One electron on the bare nuclei of C₂H₄N₂O₂ (SMILES NC(=O)C(N)=O)

The 10 nuclei of C₂H₄N₂O₂ are fixed by this idealized Z-matrix, in bohr and degrees:
N1
C2 N1 2.6
O3 C2 2.3 N1 124.5
C4 C2 2.9 N1 114.5 O3 180
N5 C4 2.6 C2 114.5 N1 180
O6 C4 2.3 C2 121 N1 0
H7 N1 1.9 C2 119.5 O3 180
H8 N1 1.9 C2 120 O3 0
H9 N5 1.9 C4 120 C2 180
H10 N5 1.9 C4 119.5 C2 0
One nonrelativistic electron in ℝ³ has H = −½Δ − Σ Zᵢ/rᵢ in atomic units. We enclose the deepest levels of this ion, C₂H₄N₂O₂⁴⁵⁺.

Bounds are rounded outwards (lower ones down, upper ones up). Percentages come from the printed numbers.

Near a nucleus Z, the other 9 attract by Φ + U₁ + U₂ + …, where the multipole Uₗ has the angular mean square (Mₗrˡ)²/(2l+1), so M₁ is the field. Its 1s level should be near e = −Z²/2 − Φ. Distances are shown rounded, but all sums use them unrounded.
N1 and N5: Φ = 6/2.6 + 8/4.34 + 6/4.63 + 7/6.93 + 8/5.18 + 2×1/1.9 + 1/8.51 + 1/7.40 ≈ 9.309, so e ≈ −33.809. The fields at N1, 0.89 from C2, 0.42 from O3, 0.30 from O6, 0.28 from C4 and 5 more, combine to M₁ = 1.56; M₂ = 0.494 and M₃ = 0.227.
C2 and C4: Φ = 7/2.6 + 8/2.3 + 6/2.9 + 7/4.63 + 8/4.54 + 1/3.90 + 1/3.91 + 1/6.40 + 1/4.84 ≈ 12.390, so e ≈ −30.390. The fields at C2, 1.5 from O3, 1.0 from N1, 0.71 from C4, 0.39 from O6 and 5 more, combine to M₁ = 0.318; M₂ = 0.814 and M₃ = 0.423.
O3 and O6: Φ = 7/4.34 + 6/2.3 + 6/4.54 + 7/5.18 + 8/6.58 + 1/6.001 + 1/4.86 + 1/7.08 + 1/4.48 ≈ 8.849, so e ≈ −40.849. The fields at O3, 1.1 from C2, 0.37 from N1, 0.29 from C4, 0.26 from N5 and 5 more, combine to M₁ = 2.08; M₂ = 0.601 and M₃ = 0.223.

Cutting space into disjoint balls and their exterior, with Neumann conditions, lowers every level. For a nucleus alone in a ball of radius d, the slopes of hydrogen's regular s and p solutions at Zd give floors, in units of Z²: O (d = 0.9) has its first two levels above −0.501×64 and −0.167×64; N (d = 0.8) has its first two levels above −0.503×49 and −0.181×49; C (d = 0.8) has its first two levels above −0.509×36 and −0.193×36; H (d = 0.5) has no level under −3.056. In C2's ball the others attract by at most Σ Z/(distance − 0.8) ≈ 7/1.8 + 8/1.5 + 6/2.1 + 7/3.83 + 8/3.74 + 1/3.10 + 1/3.11 + 1/5.60 + 1/4.04, which rounds up to 17.2. The exterior's potential is harmonic, so it is lowest on some ball's surface. For each ball, here are that attraction, the floors under its first two levels, and the floor under the potential on its surface.
ball | others | first | second | surface
N1, N5 | 12.3 | −37.0 | −21.2 | −21.1
C2, C4 | 17.2 | −35.6 | −24.2 | −24.7
O3, O6 | 12.0 | −44.1 | −22.7 | −20.9
H7 (the worst H) | 13.3 | −16.4 | – | −15.3
So at most 6 levels lie under ρ = −24.7, set by C2's surface, and the ground energy is at least −44.1, against −1058 for the united atom.

With that count, Temple's lower bound lies about σ²/(−24.7 − e) under the energy of a trial function with variance σ². A plain 1s has σ² ≈ M₁²/Z² + 9M₂²/2Z⁴ + 45M₃²/Z⁶. The factor 1 + Σ Uₗ(1/(lZ²) + r/((l+1)Z)), over l ≤ L, cancels those multipoles and gains about 9M₁²/4Z⁴ + 15M₂²/2Z⁶ + 525M₃²/8Z⁸.
N1 and N5: σ² ≈ 1.56²/49 + 0.494²/534 + 0.227²/2614 ≈ 0.050, and with every remainder bounded it is at most 0.051, costing 0.051/9.11 = 0.0056. Polarizing gains 0.0023 + 1.6×10⁻⁵ + 5.9×10⁻⁷, and leaves σ² ≤ 0.00070, 7.6×10⁻⁵, 5.0×10⁻⁵ for L = 1, 2, 3.
C2 and C4: σ² ≈ 0.318²/36 + 0.814²/288 + 0.423²/1037 ≈ 0.0053, and with every remainder bounded it is at most 0.0055, costing 0.0055/5.69 = 0.00097. Polarizing gains 0.00018 + 0.00011 + 7.0×10⁻⁶, and leaves σ² ≤ 0.0027, 0.00024, 2.9×10⁻⁵ for L = 1, 2, 3.
O3 and O6: σ² ≈ 2.08²/64 + 0.601²/910 + 0.223²/5825 ≈ 0.068, and with every remainder bounded it is at most 0.068, costing 0.068/16.1 = 0.0042. Polarizing gains 0.0024 + 1.0×10⁻⁵ + 1.9×10⁻⁷, and leaves σ² ≤ 0.00062, 5.9×10⁻⁵, 4.6×10⁻⁵ for L = 1, 2, 3.

Lehmann's method treats the 6 functions together: if (H−λ)(H−ρ) is negative on the span of m of them, m levels lie between λ and ρ. Terms between sites are bounded by Cauchy–Schwarz. This and Ritz's upper bounds take 0.8 s of interval arithmetic. The table has each level's enclosure without polarization, its widths before rounding as L grows, and the best enclosure.
level | near | L=0 | widths at L=1, 2, 3 | best | width/Φ
1 | O3/O6 | [−40.8536, −40.8492] | 4×10⁻⁵, 3×10⁻⁶, 2×10⁻⁶ | [−40.851680, −40.851677] | 3×10⁻⁵%
2 | O3/O6 | [−40.8536, −40.8492] | 4×10⁻⁵, 3×10⁻⁶, 2×10⁻⁶ | [−40.851680, −40.851677] | 3×10⁻⁵%
3 | N1/N5 | [−33.8146, −33.8089] | 8×10⁻⁵, 8×10⁻⁶, 5×10⁻⁶ | [−33.811255, −33.811249] | 6×10⁻⁵%
4 | N1/N5 | [−33.8146, −33.8089] | 8×10⁻⁵, 8×10⁻⁶, 5×10⁻⁶ | [−33.811255, −33.811249] | 6×10⁻⁵%
5 | C2/C4 | [−30.3919, −30.3904] | 0.001, 0.0007, 0.0009 | [−30.3915, −30.3907] | 0.006%
6 | C2/C4 | [−30.3914, −30.3899] | 0.001, 0.0007, 0.0008 | [−30.3908, −30.3901] | 0.006%

C2 and C4, 2.9 apart, have an element of H − e of at most 0.0009 between their functions, which limits the widths more than σ² does. Levels 5 and 6 aren't resolved, and differ by at most 0.0014. The balls' −44.1 was 8.0% too low.